Two qubits with YY coupling, and two modes with transverse coupling

With Pauli matrices X, Y, Z and untruncated oscillators a and b, in units of a's quantum,
H = Z₁ + Z₂ − 0.25Y₁Y₂ + a†a + 0.5b†b + 0.3(X₁ − X₂)(a + a†) + 0.6X₂(b + b†).
Bound the ground energy E from below, by sums of squares and by constraints on the ground state's moments.

Bounds are rounded outwards (lower ones down, upper ones up). Gaps and percentages come from the printed numbers, unless stated otherwise.

H is real and commutes with Z₁Z₂(−1)^(a†a + b†b). A Ritz state with up to 12 quanta gives E ≤ −2.29789511, which is S ≈ 0.282 below the uncoupled level at −2.016. Dropping the squares A†A with A = 0.3(X₁ − X₂) + a and 0.5A†A with A = 1.2X₂ + b leaves −0.9 + Z₁ + Z₂ + 0.18X₁X₂ − 0.25Y₁Y₂, so E ≥ −2.9458, a gap of 2.3 S.

Any other squares A†A may be dropped too, if what remains acts on the qubits alone. Letting A combine a, a†, b, b† and qubit operators of the same symmetry gives −2.3635, closing 90% of that gap. Further terms in A, the best pair first, with the runners-up in brackets:
Z₂b and Z₂b†: −2.3180, 97% closed (in their place, the pair with Z₁Z₂b would reach about −2.3245 and that with Z₂a −2.3507).
X₁X₂a and X₁X₂a†: −2.3160, 97% closed (in their place, the pair with Z₁Z₂a would reach about −2.3162 and that with Y₁Y₂a −2.3164).

Pruned and rounded, such a certificate is H = R + Σ Qᵢⱼvᵢ†vⱼ, with Q positive semidefinite and given by its lower triangle:
v = (X₁, iY₁, X₂, iY₂, a, a†, b, b†, Z₂b, Z₂b†),
Q = [0.527; −0.5, 0.495; 0, 0.039, 0.446; 0.048, −0.125, −0.529, 0.768; 0.199, −0.11, −0.24, 0.09, 0.962; 0.101, −0.11, −0.06, 0.09, 0, 0.038; −0.008, 0.004, −0.039, 0.051, 0.017, 0.003, 0.006; 0.008, 0.004, 0.084, −0.088, −0.003, −0.017, −0.006, 0.027; −0.016, −0.032, −0.229, 0.452, −0.026, 0.02, 0.029, −0.006, 0.429; 0.016, −0.032, −0.09, 0.103, −0.02, 0.026, 0.006, −0.029, 0.006, 0.038].
Expanding reproduces H's terms with oscillators, for example:
X₁a: 0.199 + 0.101 = 0.3
X₂a: −0.24 − 0.06 = −0.3
X₂b: −0.039 + 0.084 + 0.452 + 0.103 = 0.6
a†a: 0.962 + 0.038 = 1
b†b: 0.006 + 0.027 + 0.429 + 0.038 = 0.5
iY₁a: 0.11 − 0.11 = 0
iY₂a: −0.09 + 0.09 = 0
X₁b: −0.008 + 0.008 = 0
iY₁b: −0.004 + 0.004 = 0
iY₂b: 0.229 − 0.09 − 0.051 − 0.088 = 0
What remains is R = −2.339, so E ≥ −2.339. This short version closes 94% of the first gap.

Allowing every A that is linear in the oscillators is the same as minimizing ⟨H⟩ over moments of degree 2 with all ⟨A†A⟩ ≥ 0, and gives −2.3153. An eigenstate also has ⟨[H, O]⟩ = 0, which that optimum violates. Of the most violated cases, these four gain most, with shares from unrounded bounds:
[H, Z₁X₂b] = −0.6Z₁ − 0.5Z₁X₂b + 2iZ₁Y₂b − 0.6i(Y₁X₂ab + Y₁X₂a†b) has the mean −0.065. Imposed alone, it closes 21% of what is left.
[H, X₂b] = −0.6 − 0.5X₂b + 2iY₂b + 0.5iY₁Z₂b has the mean 0.061. Imposed alone, it closes 20% of what is left.
[H, X₁X₂b²] = −1.2X₁b − X₁X₂b² + 2i(X₁Y₂b² + Y₁X₂b²) has the mean −0.11. Imposed alone, it closes 12% of what is left.
[H, iY₂b] = −0.6Z₂ + 2X₂b − 0.5iY₂b + 0.6(Z₂ab + Z₂a†b) − 1.2(Z₂b² + Z₂b†b) has the mean 0.066. Imposed alone, it closes 1.8% of what is left.
A ground state has ⟨O†[H, O]⟩ ≥ 0 as well, since O cannot lower its energy. The cases that limit the fourth moments are
O = a²: ⟨0.6(X₁a†²a − X₂a†²a) + 2a†²a²⟩ ≤ 0.
O = ab: ⟨0.6X₂a†b†a + 0.3(X₁a†b†b − X₂a†b†b) + 1.5a†b†ab⟩ ≤ 0.
O = b²: ⟨1.2X₂b†²b + b†²b²⟩ ≤ 0.

In the table O runs over the products whose commutator fits the degree, and ⟨Oᵢ†[H, Oⱼ]⟩ is a positive matrix.
constraints | moments | lower bound | gap/S | time
degree 2: squares | 65 | −2.3153 | 0.062 | 20 ms
and [H, O] | 65 | −2.3005 | 0.0092 | 20 ms
and O†[H, O] | 65 | −2.3005 | 0.0092 | 50 ms
degree 4: squares alone | 291 | −2.3153 | 0.062 | 0.3 s
and O†[H, O] for O = a², ab, b² | 291 | −2.2993 | 0.0050 | 0.2 s
and [H, O] | 291 | −2.29818 | 0.0010 | 0.3 s
and O†[H, O] | 291 | −2.29789513 | 7.1e-8 | 1 s
Squares of degree 4 alone gain nothing, as their quartic terms cannot cancel. The solver's residuals are bounded with the ground state's ‖aᵏψ‖ ≤ 0.6ᵏ and ‖bᵏψ‖ ≤ 1.2ᵏ, which follow from taking those powers for O. Maximizing ⟨H⟩ under the last row's constraints gives E ≤ −2.2978950 with no trial state.

With ⟨H⟩ held below the Ritz bound, the sixth row encloses these moments of the equal mixture of ground states:
moment | first row's optimum (uncertified) | proved
⟨Z₁⟩ | −0.964 | [−0.9647, −0.9643]
⟨Z₂⟩ | −0.707 | [−0.749, −0.745]
⟨Y₁Y₂⟩ | 0.107 | [0.1075, 0.1079]
⟨X₁a⟩ | −0.137 | [−0.1347, −0.1343]
⟨X₂a⟩ | 0.215 | [0.190, 0.193]
⟨X₂b⟩ | −0.624 | [−0.524, −0.517]
⟨a²⟩ | 0.106 | [0.0976, 0.0982]
⟨a†a⟩ | 0.070 | [0.0591, 0.0598]
⟨b†b⟩ | 0.546 | [0.399, 0.407]